The vertical singlet–triplet gap of 2-chloropyridine, by partitioning

2-Chloropyridine, C₅H₄ClN, is the planar ring N–C(Cl)–CH–CH–CH–CH, numbered 1 to 6 in that order, with Cl7 on C2. The ring atoms lie on a circle in the yz plane, with z pointing from its centre to N1 and numbers increasing from +z towards +y, and outside bonds are radial. It has N1–C2 = 1.31, C2–C3 = 1.40, C3–C4 = 1.40, C4–C5 = 1.40, C5–C6 = 1.40, C6–N1 = 1.33, C2–Cl7 = 1.75 and C–H = 1.09 Å. Ĥ is the Coulomb Hamiltonian of 8 π electrons (50 more are frozen) in 7 orbitals: π₁² π₂² π₃² π₄² of Hartree–Fock (RHF) in cc-pVDZ, and the 3 virtual π combinations closest to the STO-3G space. Its rounded integrals define a finite-basis problem, not the continuum one. Energies are in mEh, with totals counted from E(RHF) = −705.633 Eh. The Fock levels are π₁ −577 (27% on C2), π₂ −476 (70% on Cl7), π₃ −394 (34% on C4), π₄ −348 (25% on C5), π₅ 198 (36% on C4), π₆ 207 and π₇ 431 (18% each on C4 and C5). Percentages are uncertified weights of orbitals on atoms and, below, of vectors in excitations i → a of the RHF determinant (only the largest are listed). The active orbitals are then relaxed to minimize the mean energy of the two states below (CASSCF), and keep their names.

Bound G = E(triplet) − E(singlet) between the lowest states of each spin in these orbitals (labels in Cs), from growing sets of perturbatively selected configurations. Bounds are rounded outwards. Widths are taken from the printed bounds; other table entries, intermediate steps and diagnostics use unrounded values.

As an exception, the bounds on G come from the printed bounds on the two energies. The Ritz bound U is rounded up.

Each set starts from the heaviest configuration in its spin's lowest state, as found by an untimed diagonalization. The kept configurations give a Ritz bound U, with residual r. Replacing Ĥ's block among the others by anything smaller gives a lower bound, as a small Schur complement. Two choices are a flat floor q, and a scaled diagonal U + κ(D − U), with D each configuration's mean energy. The best q and κ are found from that whole block, and proved by Cholesky factorizations. For small r, the scaled bound is usually about U − e₂/κ, where e₂ = Σr²/(D − U) is the second-order correction.

The singlet (490 ¹A′ states) starts from RHF's occupations. Its largest second-order terms are 15.0 (π₃ π₄ → π₅ π₆), 11.0 (π₃² → π₅²) and 8.96 (π₄² → π₆²). With a residual norm of 231.06 and q = 114, the flat bound is 58.27 − √(55.73² + 231.06²) ≈ −179.5.
kept | ms | U | ‖r‖ | q | flat bound | e₂ | κ | scaled bound | state that limits κ
1 | 73 | 2.6 | 231 | 114 | −179.5 | 70.4 | 0.23 | −154.9 | 35% π₄ → π₅
5 | 78 | −29.5 | 200 | 114 | −184.3 | 38.8 | 0.27 | −140.1 | 33% π₄ → π₅
16 | 69 | −53.3 | 146 | 121 | −154.3 | 18.4 | 0.31 | −111.1 | 33% π₄ → π₅
44 | 73 | −68.0 | 87.8 | 167 | −111.0 | 5.45 | 0.43 | −82.5 | 37% π₄ → π₅
105 | 100 | −73.1 | 49.3 | 263 | −83.3 | 1.48 | 0.53 | −76.3 | 25% π₄² → π₅ π₆
220 | 150 | −74.54 | 23.8 | 399 | −76.01 | 0.306 | 0.66 | −75.04 | 7.2% π₃ π₄ → π₇²
With 105 kept, the scaled bound is 1.4 under the uncertified −74.887, and the flat one 8.4. Plain U − e₂ is no bound: with 1 kept it gives −67.8, above that −74.887.

The triplet (588 ³A′ states) starts from π₄ → π₆. Left outside is a state that is 79% π₃ → π₅, too low for a useful κ. With a residual norm of 235.20 and q = 103, the flat bound is 142.36 − √(39.36² + 235.20²) ≈ −96.2.
kept | ms | U | ‖r‖ | q | flat bound | e₂ | κ | scaled bound | state that limits κ
1 | 64 | 181.8 | 235 | 103 | −96.2 | – | – | – | 79% π₃ → π₅
6 | 63 | 156.4 | 230 | 116 | −104.9 | – | – | – | 53% π₄ → π₅
23 | 120 | 104.5 | 168 | 148 | −63.5 | 29.9 | 0.20 | −1.0 | 73% π₄ → π₅
50 | 110 | 86.2 | 126 | 149 | −53.3 | 14.0 | 0.25 | 21.9 | 69% π₄ → π₅
123 | 150 | 74.9 | 79.0 | 324 | 38.2 | 4.61 | 0.45 | 63.1 | 7.0% π₃ π₄² → π₅² π₆
267 | 270 | 70.1 | 33.0 | 446 | 66.4 | 0.661 | 0.61 | 68.8 | 15% π₃ π₄ → π₇²
With 123 kept, the scaled bound is 6.2 under the uncertified 69.286, and the flat one 31. Plain U − e₂ is no bound: with 23 kept it gives 74.6, above that 69.286. Ignoring the signs outside the kept 123, as Gershgorin's discs do, would cut κ from 0.45 to −0.60.

Row by row, with the better lower bound, G lies in [−98.8, 336.7], [−75.4, 296.5], [52.3, 215.6], [89.9, 168.7], [136.2, 151.2] and [143.34, 145.14]. The last is [3.900, 3.950] eV, with a width of 1.2% of the uncertified |G| = 144.2 mEh. In this space the singlet is lower, as row 3 is the first to show.